Building the Kantorovich potential of four dipoles on 7 sites of a square lattice

A finite lattice model has four dipoles, at most one per site. The sites are A (0,0), B (1,0), C (2,0), D (0,1), E (1,1), F (2,1), G (2,2):

  A B C
  D E F
      G

The dipolar pair energy 200/r³ is rounded to w = 200, 71, 25, 18, 9 at squared distances r² = 1, 2, 4, 5, 8. The mean occupations are ρ = A 0.9, B 0.7, C 0.9, D 0.4, E 0.5, F 0.4, G 0.2. A plan is a mixture of configurations (lists of occupied sites) with these means, and V is the least mean repulsion of any plan. No quantum state with these occupations has less.

The pair energies are
    B   C   D   E   F   G
A 200  25 200  71  18   9
B     200  71 200  71  18
C          18  71 200  25
D             200  25  18
E                 200  71
F                     200

Given any potential u on the sites, call a configuration's repulsion minus its sum of u its net energy. If c is the lowest of the 35 net energies, averaging gives V ≥ c + Σ u_i ρ_i. Start from u = 0. The lowest configuration is ACEG, so V ≥ c = 25 + 71 + 9 + 71 + 25 + 71 = 272.

If every lowest configuration has at most k dipoles in a set S, but ρ(S) > k, raising u on S by δ gains δ(ρ(S) − k), until a fuller configuration ties. Each step scans many sets for an S with a large gain. It lists the configurations that are lowest, then one that ties with them soonest and its present net energy.
1. S = ABCF has ρ = 2.9 but gets 2 from ACEG. ABCG has 3 there, at 477, so δ = 205. Now u = (205, 205, 205, 0, 0, 205, 0), c = −138, V ≥ 456.5.
2. S = ABCDE has ρ = 3.4 but gets at most 3 from ABCG, ACEG, ACFG. ABCD has 4 there, at 714 − 205 − 205 − 205 = 99, so δ = 237. Now u = (442, 442, 442, 237, 237, 205, 0), c = −849, V ≥ 551.3.
3. S = BEF has ρ = 1.6 but gets 1 from ABCD, ABCG, ACEG. ABCF has 2 there, at 714 − 442 − 442 − 442 − 205 = −817, so δ = 32. Now u = (442, 474, 442, 237, 269, 237, 0), c = −881, V ≥ 570.5.
4. S = BDEFG has ρ = 2.2 but gets 2 from ABCD, ABCF, ABCG, ACEG. ABDF has 3 there, at 585 − 442 − 474 − 237 − 237 = −805, so δ = 76. Now u = (442, 550, 442, 313, 345, 313, 76), c = −1033, V ≥ 585.7.
5. S = BE has ρ = 1.2 but gets 1 from ABCD, ABCF, ABCG, ABDF, ACEG, BCDF. ABCE has 2 there, at 767 − 442 − 550 − 442 − 345 = −1012, so δ = 21. Now u = (442, 571, 442, 313, 366, 313, 76), c = −1054, V ≥ 589.9.
6. S = ACDEF has ρ = 3.1 but gets at most 3 from ABCD, ABCE, ABCF, ABCG, ABDF, ACEG, BCDF. ACDF has 4 there, at 486 − 442 − 442 − 313 − 313 = −1024, so δ = 30. Now u = (472, 571, 472, 343, 396, 343, 76), c = −1144, V ≥ 592.9.

The lowest configurations can now be mixed into ρ, and such a plan attains the bound:
probability | configuration | repulsion | sum of u
0.3 | ABCE | 200 + 25 + 71 + 200 + 200 + 71 = 767 | 1911
0.2 | ACEG | 25 + 71 + 9 + 71 + 25 + 71 = 272 | 1416
0.1 | ABCD | 200 + 25 + 200 + 200 + 71 + 18 = 714 | 1858
0.1 | ABCF | 200 + 25 + 18 + 200 + 71 + 200 = 714 | 1858
0.1 | ABDF | 200 + 200 + 18 + 71 + 71 + 25 = 585 | 1729
0.1 | ACDF | 25 + 200 + 18 + 18 + 200 + 25 = 486 | 1630
0.1 | BCDF | 200 + 71 + 71 + 18 + 200 + 25 = 585 | 1729
Hence V = 0.3·767 + 0.2·272 + 0.1·714 + 0.1·714 + 0.1·585 + 0.1·486 + 0.1·585 = 592.9, which is 127.15 below the mean field, Σ_{i<j} w_ij ρ_i ρ_j = 720.05. Relative to that 127.15, the gap was 252% initially, 107% after step 1, 18% after step 3 and 2.4% after step 5.

Other starting points would have given:
trial potential | u, rounded | lowest | V ≥ | gap
the Hartree potential Σ_{j≠i} w_ij ρ_j | 287, 520, 290, 360, 442, 396, 166 | BDFG | 400.9 | 151%
the Fermi–Amaldi potential, 3/4 of Σ_{j≠i} w_ij ρ_j | 215, 390, 218, 270, 332, 297, 124 | BDFG | 402.3 | 150%
the potential of ρ less the one unit of charge nearest the site (its own first) | 267, 460, 270, 240, 342, 276, 58 | BCDG | 516.3 | 60%